Effective mass along ∇x from the ground state's density, in a square lattice with plane group p4gm

In the infinite continuum, H = −∇² + (∇²√ρ)/√ρ has ground state √ρ, where

ρ = 1 + 0.5 C₁ − 0.25 C₂
C₁ = sin 2x sin y − sin x sin 2y
C₂ = cos 4x + cos 4y

For small k along ∇x the lowest band is φ|k|². Bound φ = m/m*, which is also a mean-field condensate's superfluid fraction at this density.

Bounds are rounded outwards (lower ones down, upper ones up). Percentages come from the printed numbers.

For periodic u, the state √ρ exp(iκ(x + u)) has energy κ²J, where J = ⟨ρ|∇(x + u)|²⟩ is a mean over the cell. The best u is exact to order κ², so φ = min J. Subdividing the cell proves 0.26 ≤ ρ ≤ 2.23, so φ ≥ 0.26. By Cauchy–Schwarz, any conserved current also gives a lower bound. A uniform one gives φ ≥ 1/⟨1/ρ⟩ ≥ 0.81, and straight streamlines (Leggett) the mean of each line's harmonic mean, φ ≥ 0.84. At fixed x, ρ averages to 1 − 0.25 cos 4x, so the best u(x) gives the harmonic mean of that, φ ≤ 0.969.

Any u has a residual r = ∇·ρ∇(x + u), and correcting it would lower J by exactly ⟨r (−∇·ρ∇)⁻¹ r⟩. Replacing ρ there by its extremes puts the minimum between J − R/0.26 and J − R/2.23, where R = ⟨r (−∇²)⁻¹ r⟩. These 18 waves are needed, with −∇²f = tf:

wave | t | mean square
f₁ = cos 2x sin y | 5 | 1/4
f₂ = cos x sin 2y | 5 | 1/4
f₃ = sin 4x | 16 | 1/2
f₄ = sin x cos y | 2 | 1/4
f₅ = sin 2x | 4 | 1/2
f₆ = sin 3x cos y | 10 | 1/4
f₇ = sin x cos 3y | 10 | 1/4
f₈ = cos 3x sin 2y | 13 | 1/4
f₉ = cos 2x sin 3y | 13 | 1/4
f₁₀ = sin 3x cos 3y | 18 | 1/4
f₁₁ = sin 4x cos 2y | 20 | 1/4
f₁₂ = sin 2x cos 4y | 20 | 1/4
f₁₃ = cos 5x sin 2y | 29 | 1/4
f₁₄ = cos 2x sin 5y | 29 | 1/4
f₁₅ = sin 4x cos 4y | 32 | 1/4
f₁₆ = cos 6x sin y | 37 | 1/4
f₁₇ = cos x sin 6y | 37 | 1/4
f₁₈ = sin 8x | 64 | 1/2

∇x·∇C₁ = 2 f₁ − f₂ and ∇x·∇C₂ = −4 f₃. So u = 0 has r = f₁ − 0.5 f₂ + f₃ and R = 1²×(1/4)/5 + 0.5²×(1/4)/5 + 1²×(1/2)/16 ≈ 0.09375, giving 0.639 ≤ φ ≤ 0.958, which gains nothing from below. Next vary u in f₁, f₂ and f₃.

−∇·(C₁∇f₁) = 2 f₃ + (1/4) f₄ − (5/4) f₆ − (5/4) f₇ + (9/4) f₁₀ − (5/2) f₁₁
−∇·(C₂∇f₁) = −(3/2) f₁ − (1/2) f₉ + (9/2) f₁₄ + (13/2) f₁₆
−∇·(C₁∇f₂) = (1/4) f₄ − (1/2) f₅ + (5/4) f₆ − (5/4) f₇ − (9/4) f₁₀ + (5/2) f₁₂
−∇·(C₂∇f₂) = (3/2) f₂ + (1/2) f₈ + (9/2) f₁₃ + (13/2) f₁₇
−∇·(C₁∇f₃) = 4 f₁ − 6 f₈ + 10 f₁₃ − 12 f₁₆
−∇·(C₂∇f₃) = 16 f₁₅ + 16 f₁₈

With coefficients c₁, c₂ and c₃, J = 1 − 0.5 c₁ + 0.25 c₂ − c₃ + 1.34375 c₁² + c₁c₃ + 1.15625 c₂² + 8 c₃². Near its minimum, u = 0.17 f₁ − 0.11 f₂ + 0.05 f₃ has J ≈ 0.9188 and
r = −0.01375 f₁ + 0.00875 f₂ + 0.03 f₃ − 0.0075 f₄ − 0.0275 f₅ + 0.175 f₆ + 0.0375 f₇ + 0.13625 f₈ − 0.02125 f₉ − 0.315 f₁₀ + 0.2125 f₁₁ + 0.1375 f₁₂ − 0.37375 f₁₃ + 0.19125 f₁₄ + 0.2 f₁₅ + 0.57625 f₁₆ − 0.17875 f₁₇ + 0.2 f₁₈.
Then R ≈ 0.00809 (its largest parts being 28% from f₁₆, 17% from f₁₀ and 15% from f₁₃), so 0.887 ≤ φ ≤ 0.916. The best u has the symmetry of ∇x·∇ρ, and all such waves up to a cutoff give:

symmetrized waves in u | J ≤ | φ ≥ | φ ≤ | width/(1 − φ) | time
12 with t ≤ 16 | 0.918 | 0.891 | 0.915 | 27% | 0.7 ms
27 with t ≤ 34 | 0.914 | 0.901 | 0.913 | 13% | 0.7 ms
60 with t ≤ 74 | 0.91022 | 0.90962 | 0.91015 | 0.59% | 10 ms
132 with t ≤ 169 | 0.910020 | 0.909993 | 0.910017 | 0.027% | 2 ms
294 with t ≤ 370 | 0.91001043 | 0.91001020 | 0.91001040 | 0.00022% | 21 ms

So 1.09888854 ≤ m*/m ≤ 1.09888879. Second order in ρ − 1 gives 1 − 0.09375, which is provably too low, by about 4.2% of 1 − φ.

Changing the modulation gives:

ρ | second order | certified φ
1 + 0.25 C₁ − 0.125 C₂ | 0.9766 | [0.9777, 0.9778]
1 − 0.25 C₁ + 0.125 C₂ | 0.9766 | [0.9734, 0.9735]
1 − 0.25 C₂ | 0.9688 | [0.9676, 0.9677]
1 + 0.5 C₁ | 0.9375 | [0.9311, 0.9312]